The magnetization curve of the spin-(2, 1) Heisenberg sawtooth chain

Each cell n ∈ ℤ has spins aₙ and bₙ of lengths 2 and 1 (ħ = 1), and

H = H₀ − h Sᶻ_total, with H₀ = Σₙ [aₙ·bₙ + bₙ·aₙ₊₁ + 0.25 aₙ·aₙ₊₁].

Bound M, the ground state's Sᶻ per cell, for h ≥ 0.

Bounds on energies, M and h are rounded outwards (lower ones down, upper ones up). Widths come from the printed bounds.

Let e(h) be the ground-state energy per cell. At h = 2, the translates of

K = 0.5 a₁·b₁ + 0.5 a₂·b₂ + b₁·a₂ + 0.25 a₁·a₂ − 0.25 aᶻ₁ − 1.75 aᶻ₂ − 1.25 bᶻ₁ − 0.75 bᶻ₂

add up to H. The lowest sectors of K begin at −6.027 for total Sᶻ = 0 (37 states), −6.028 for 1 (34), −6.032 for 2 (27) and −5.962 for 3 (18). So e(2) ≥ −6.032.

Below, L ≤ e comes in the same way from clusters of up to six spins, with optimized weights. These are separate certificates, which are not printed, and L(2) = −6.0028 improves on the bound from K. A matrix-product state with ⟨H₀⟩ ≤ ε and magnetization m (both rounded safely) gives e ≤ U = ε − hm, rounded up. Reversing all spins shows that M ≥ 0 for h > 0. A ground state at h is a trial state at h′, so (h′ − h)M ≤ U(h) − L(h′), and the best h′ on each side gives the last column. A cluster certificate proves M = 3 for h > 6.001.

h | ε | m | U | L | proved M
0 | −3.9953 | 1 | −3.9953 | −3.9986 | within ±1.01
0.5 | −3.9953 | 1 | −4.4953 | −4.497 | 0.993 to 1.005
1 | −3.9953 | 1 | −4.9953 | −4.9981 | 0.996 to 1.008
1.5 | −3.9953 | 1 | −5.4953 | −5.4998 | 0.998 to 1.015
2 | −3.9953 | 1 | −5.9953 | −6.0028 | 0.998 to 1.032
2.5 | −3.9953 | 1 | −6.4953 | −6.511 | 0.99 to 1.15
3 | −3.4298 | 1.1961 | −7.0181 | −7.066 | 1.01 to 1.44
3.5 | −2.5744 | 1.4596 | −7.683 | −7.734 | 1.23 to 1.71
4 | −1.5739 | 1.7263 | −8.4791 | −8.536 | 1.49 to 1.97
4.5 | −0.4126 | 2 | −9.4126 | −9.463 | 1.75 to 2.20
5 | 0.823 | 2.2588 | −10.471 | −10.511 | 2.01 to 2.44
5.5 | 2.1511 | 2.512 | −11.6649 | −11.69 | 2.30 to 2.68
6 | 5.00001 | 3 | −12.99999 | −13.00001 | 2.61 to 3
6.5 | 5 | 3 | −14.5 | −14.5 | 3

The trial energy −3.9953 − h exceeds L(0) by at most 0.0033 and L(2.5) by at most 0.0157, so 1 − 0.0033/h ≤ M ≤ 1 + 0.0157/(2.5 − h) in between. For 0.625 ≤ h ≤ 1.875, this keeps M within 0.994 to 1.026, where 1 is 1/3 of saturation. The trial state at h = 0 has, averaged over n, ⟨aᶻₙ⟩ = 1.700, ⟨bᶻₙ⟩ = −0.700, ⟨aₙ·bₙ⟩ = −2.435, ⟨bₙ·aₙ₊₁⟩ = −2.435 and ⟨aₙ·aₙ₊₁⟩ = 3.501.

At h = 1.5, the rows 0.5 and 2 give (−4.497 + 5.4953)/1 ≤ M ≤ (−5.4953 + 6.0028)/0.5. That interval depends on the cluster (a run of sites in the order a₁, b₁, a₂, …) as follows. The row a₁…b₂ beats the −6.032 of K on the same cluster, because K has simple weights in place of the optimal ones.

best of up to three clusters of each length, by the sum of both L | L(0.5) | L(2) | M(1.5) | width, as a part of saturation | time
a₁b₁a₂ | −4.567 | −6.328 | 0.92 to 1.67 | 25% | 0.04 s
a₁…b₂ | −4.50191 | −6.019 | 0.993 to 1.048 | 1.8% | 0.1 s
a₁…a₃ | −4.4975 | −6.012 | 0.997 to 1.034 | 1.2% | 0.4 s
first table (up to 6 spins) | −4.497 | −6.0028 | 0.998 to 1.015 | 0.57% | 3 s

The rounded table can't prove an exactly flat plateau, but it limits how wide one can be. A state of magnetization M has ⟨H₀⟩ ≥ L + hM for every row of the first table. To be a ground state it must lie at or below every trial energy, which is possible only between the fields listed here for chosen values of M.

M | ⟨H₀⟩ ≥ | lowest h | highest h
0 | −3.9986 | 0 | (−3.9953 + 3.9986)/1 ≤ 0.01
1 | −3.997 | 0 | (−3.4298 + 3.997)/(1.1961 − 1) ≤ 2.90
2 | −0.463 | (−0.463 + 1.5739)/(2 − 1.7263) ≥ 4.05 | (0.823 + 0.463)/(2.2588 − 2) ≤ 4.97